The best order of 7 unequal ions in a quartic well

7 classical particles move on the x axis: 3 of kind A (charge q = 3, trap energy 0.75x⁴), 2 of kind B (charge q = 4, trap energy x⁴) and 2 of kind C (charge q = 6, trap energy 1.5x⁴). A pair at distance r adds qq′/r. Find the order in the ground state, and enclose its energy E₀.

Bounds, including the cost of other orders, are rounded outwards (lower ones down, upper ones up), and the closest rival's energy down and its slack up. Percentages come from the printed bounds.

In a fixed order each pair energy is convex in x′ − x, so it lies above its tangent at trial positions, a constant force qq′/r². The particles then decouple. With G the net force on one from the others, minimizing qx⁴/4 − Gx gives E ≥ E_trial − Σ [qx⁴/4 − Gx + ¾(G⁴/q)^(1/3)] for that whole order. Take ACBABCA at −2.33, −1.541, −0.694, 0, 0.694, 1.541, 2.33. For each later particle, a row gives the distance, the pair energy and the force on that particle.
A₁ | 0.789, 22.813688, 28.915 | 1.636, 7.334963, 4.483 | 2.33, 3.862661, 1.658 | 3.024, 3.968254, 1.312 | 3.871, 4.649961, 1.201 | 4.66, 1.93133, 0.414
C₂ | 0.847, 28.335301, 33.454 | 1.541, 11.680727, 7.58 | 2.235, 10.738255, 4.805 | 3.082, 11.680727, 3.79 | 3.871, 4.649961, 1.201
B₃ | 0.694, 17.291066, 24.915 | 1.388, 11.527378, 8.305 | 2.235, 10.738255, 4.805 | 3.024, 3.968254, 1.312
A₄ | 0.694, 17.291066, 24.915 | 1.541, 11.680727, 7.58 | 2.33, 3.862661, 1.658
B₅ | 0.847, 28.335301, 33.454 | 1.636, 7.334963, 4.483
C₆ | 0.789, 22.813688, 28.915
particle | G | qx³ | slack
A₁ | −37.983 | −37.948 | 1.3×10⁻⁵
C₂ | −21.915 | −21.956 | 2.0×10⁻⁵
B₃ | −1.4 | −1.337 | 0.00034
A₄ | 0 | 0 | 0
B₅ | 1.4 | 1.337 | 0.00034
C₆ | 21.915 | 21.956 | 2.0×10⁻⁵
A₇ | 37.983 | 37.948 | 1.3×10⁻⁵
The rows' pair energies sum to 44.560857 + 67.084971 + 43.524953 + 32.834454 + 35.670264 + 22.813688, and the trap adds 61.590709. The minimum for ACBABCA is therefore in [308.07915, 308.07990].

trial for ACBABCA | lower | upper | gap/E₀
equal spacing 0.8 from −2.4, matched to the equilibrium | 264 | 310 | 15%
equilibrium rounded to 0.1 | 297 | 309 | 3.9%
equilibrium rounded to 0.01 | 307.993 | 308.083 | 0.029%
equilibrium rounded to 0.001 | 308.07915 | 308.07990 | 0.00024%

The closest rival, ACABBCA, taken at −2.33, −1.541, −0.766, −0.074, 0.692, 1.541, 2.331, has the unbalanced forces 0.0667, −0.0535, −0.0282, 0.0257, −0.0481, 0.0734, −0.0604, so it can't go below its energy less its slack, 308.1472 − 0.0056 = 308.1416. Certifying all 108 orders (up to reflection) at their equilibria, in interval arithmetic, took 0.2 s. The table has the lowest 14 and the highest two.
rank | order | spacings | E, at least
1 | ACBABCA | 0.79, 0.85, 0.69, 0.69, 0.85, 0.79 | 308.07986
2 | ACABBCA | 0.79, 0.77, 0.69, 0.77, 0.85, 0.79 | 308.1471
3 | ACBAACB | 0.79, 0.84, 0.69, 0.62, 0.78, 0.84 | 308.410
4 | ACABACB | 0.79, 0.77, 0.69, 0.69, 0.78, 0.84 | 308.438
5 | ACAABCB | 0.79, 0.77, 0.62, 0.69, 0.85, 0.85 | 308.471
6 | ABCABCA | 0.68, 0.83, 0.81, 0.70, 0.85, 0.79 | 308.580
7 | ABCBACA | 0.68, 0.84, 0.89, 0.70, 0.78, 0.79 | 308.712
8 | BCAAACB | 0.84, 0.78, 0.62, 0.62, 0.78, 0.84 | 308.754
9 | AACBBCA | 0.61, 0.76, 0.88, 0.78, 0.86, 0.79 | 308.783
10 | ABCAACB | 0.68, 0.83, 0.81, 0.63, 0.78, 0.85 | 308.887
11 | AACABCB | 0.61, 0.76, 0.80, 0.71, 0.86, 0.85 | 308.981
12 | ACAACBB | 0.79, 0.77, 0.63, 0.81, 0.84, 0.73 | 308.983
13 | ACBACAB | 0.79, 0.85, 0.70, 0.81, 0.76, 0.66 | 308.988
14 | AACBACB | 0.61, 0.76, 0.88, 0.70, 0.79, 0.85 | 309.049
107 | BAACBAC | 0.65, 0.59, 0.78, 0.88, 0.67, 0.76 | 310.83
108 | BAACCAB | 0.66, 0.59, 0.79, 1.02, 0.77, 0.66 | 310.92
The first equilibrium's energy is at most 308.07987. So 308.07986 ≤ E₀ ≤ 308.07987, and the ground state is ACBABCA. Any inequivalent order costs at least 0.067 more, about 0.022% of E₀.